Classical spins with compass terms on the bcc lattice, with J₁ and K₂

The infinite bcc lattice consists of the integer points (x, y, z) with all three coordinates even or all odd, with metric R² = x² + y² + z². Each site has a classical unit vector S in three dimensions, and each pair of class 1 has the energy J₁ S·S′ and each pair of class 2 has the energy K₂(n·S)(n·S′). For the separation (x, y, z) from S to S′, n is the shortest integer vector along it.

class | R² | example | pairs per site
1 | 3 | (0,0,0) to (1,1,1) | 4
2 | 4 | (0,0,0) to (2,0,0) | 3

Bound the ground-state energy per site, E₀, for (J₁, K₂) = (−2, 3), (1, −3), (1, 2) and (2, 3).

Decimal bounds are rounded outwards (lower ones down, upper ones up). Gaps come from the printed bounds.

The Luttinger–Tisza method relaxes |S| = 1 on every site to ⟨|S|²⟩ = 1 on average. The energy is then a quadratic form in Fourier modes, so E₀ ≥ min λ(k), where λ is the lowest eigenvalue of Λ = ½ Σ M e^(ik·r), summed over the separations r, with M the matrix of a bond S·MS′. Here k·r = ux + vy + wz. The nonzero upper entries are
Λ(x,x) = 4J₁ cos u cos v cos w + K₂ cos 2u
Λ(y,y) = 4J₁ cos u cos v cos w + K₂ cos 2v
Λ(z,z) = 4J₁ cos u cos v cos w + K₂ cos 2w

Symmetric points of the zone, with some exact eigenvalues, are:
k₁ = (0°, 0°, 0°): 4J₁ + K₂ (×3)
k₂ = (180°, 0°, 0°): K₂ − 4J₁ (×3)
k₃ = (90°, 90°, 0°): −K₂ (×2), K₂
k₄ = (90°, 90°, 90°): −K₂ (×3)

For (−2, 3), the largest singular value of M is 2 in class 1 and 3 in class 2, so term by term E₀ ≥ −4·2 − 3·3 = −17.
In floating point, λ = −5, 11, −3, −3 at the symmetric points. The least found is −17/3, at k = (48.2°, 0°, 0°). A grid of N steps along each reciprocal period misses at most B(2π/N)²/8, where B sums bounds on Λ's second derivatives in those phases. With B = 21, the grids N = 8, 64, 8192 (refined only where needed, in interval arithmetic) have the least λ = −5.6569, −5.6604, −5.66667, and so prove E₀ ≥ −7.3, −5.686, −5.6667, in 0.4 s. The eigenvector there is linearly polarized.
Coplanar spins, optimized in the 8-site cell with periods (2,0,0), (0,2,0), (0,0,8) (directions not listed), have energies per site, coupling by coupling, of (−7.33317, 2.24333) and E ≤ −5.0898. So −5.6667 ≤ E₀ ≤ −5.0898. Relative to the size of the upper bound, the gaps were 234% (terms) and 11% (Luttinger–Tisza).

For (1, −3), the largest singular value of M is 1 in class 1 and 3 in class 2, so term by term E₀ ≥ −4·1 − 3·3 = −13.
Here λ = 1, −7, −3, 3 at the symmetric points. The least found is −7, at k₂. With B = 15, the grids N = 8, 64, 8192 each have the least λ = −7, and so prove E₀ ≥ −8.2, −7.019, −7.0001, in 0.1 s.
Collinear spins with periods (2,0,0), (0,2,0), (0,0,2), pointing along [0,0,1] at (0,0,0); [0,0,−1] at (1,1,1), have energies (−4, −3) and E = −7. So −7.0001 ≤ E₀ ≤ −7. The gaps were 86% (terms) and 0.0014% (Luttinger–Tisza, all from the grid and rounding).

For (1, 2), the largest singular value of M is 1 in class 1 and 2 in class 2, so term by term E₀ ≥ −4·1 − 3·2 = −10.
Here λ = 6, −2, −2, −2 at the symmetric points. The least found is −3, at k = (120°, 0°, 0°). With B = 12, the grids N = 8, 64, 8192 have the least λ = −2.8284, −2.9967, −3.0000, and so prove E₀ ≥ −3.76, −3.012, −3.0001, in 0.7 s. The eigenvector there is linearly polarized.
Noncoplanar spins, optimized in the 27-site cell with periods (3,3,3), (3,−3,3), (−3,3,3) (directions not listed), have energies (−1.8593, −0.9654) and E ≤ −2.8247. So −3.0001 ≤ E₀ ≤ −2.8247. The gaps were 254% (terms) and 6.2% (Luttinger–Tisza).

For (2, 3), the largest singular value of M is 2 in class 1 and 3 in class 2, so term by term E₀ ≥ −4·2 − 3·3 = −17.
Here λ = 11, −5, −3, −3 at the symmetric points. The least found is −17/3, at k = (131.8°, 0°, 0°). With B = 21, the grids N = 8, 64, 8192 have the least λ = −5.6569, −5.6604, −5.66667, and so prove E₀ ≥ −7.3, −5.686, −5.6667, in 0.4 s. The eigenvector there is linearly polarized.
Noncoplanar spins, optimized in the 27-site cell with periods (3,3,3), (3,−3,3), (−3,3,3) (directions not listed), have energies (−3.7224, −1.4451) and E ≤ −5.1675. So −5.6667 ≤ E₀ ≤ −5.1675. The gaps were 229% (terms) and 9.7% (Luttinger–Tisza).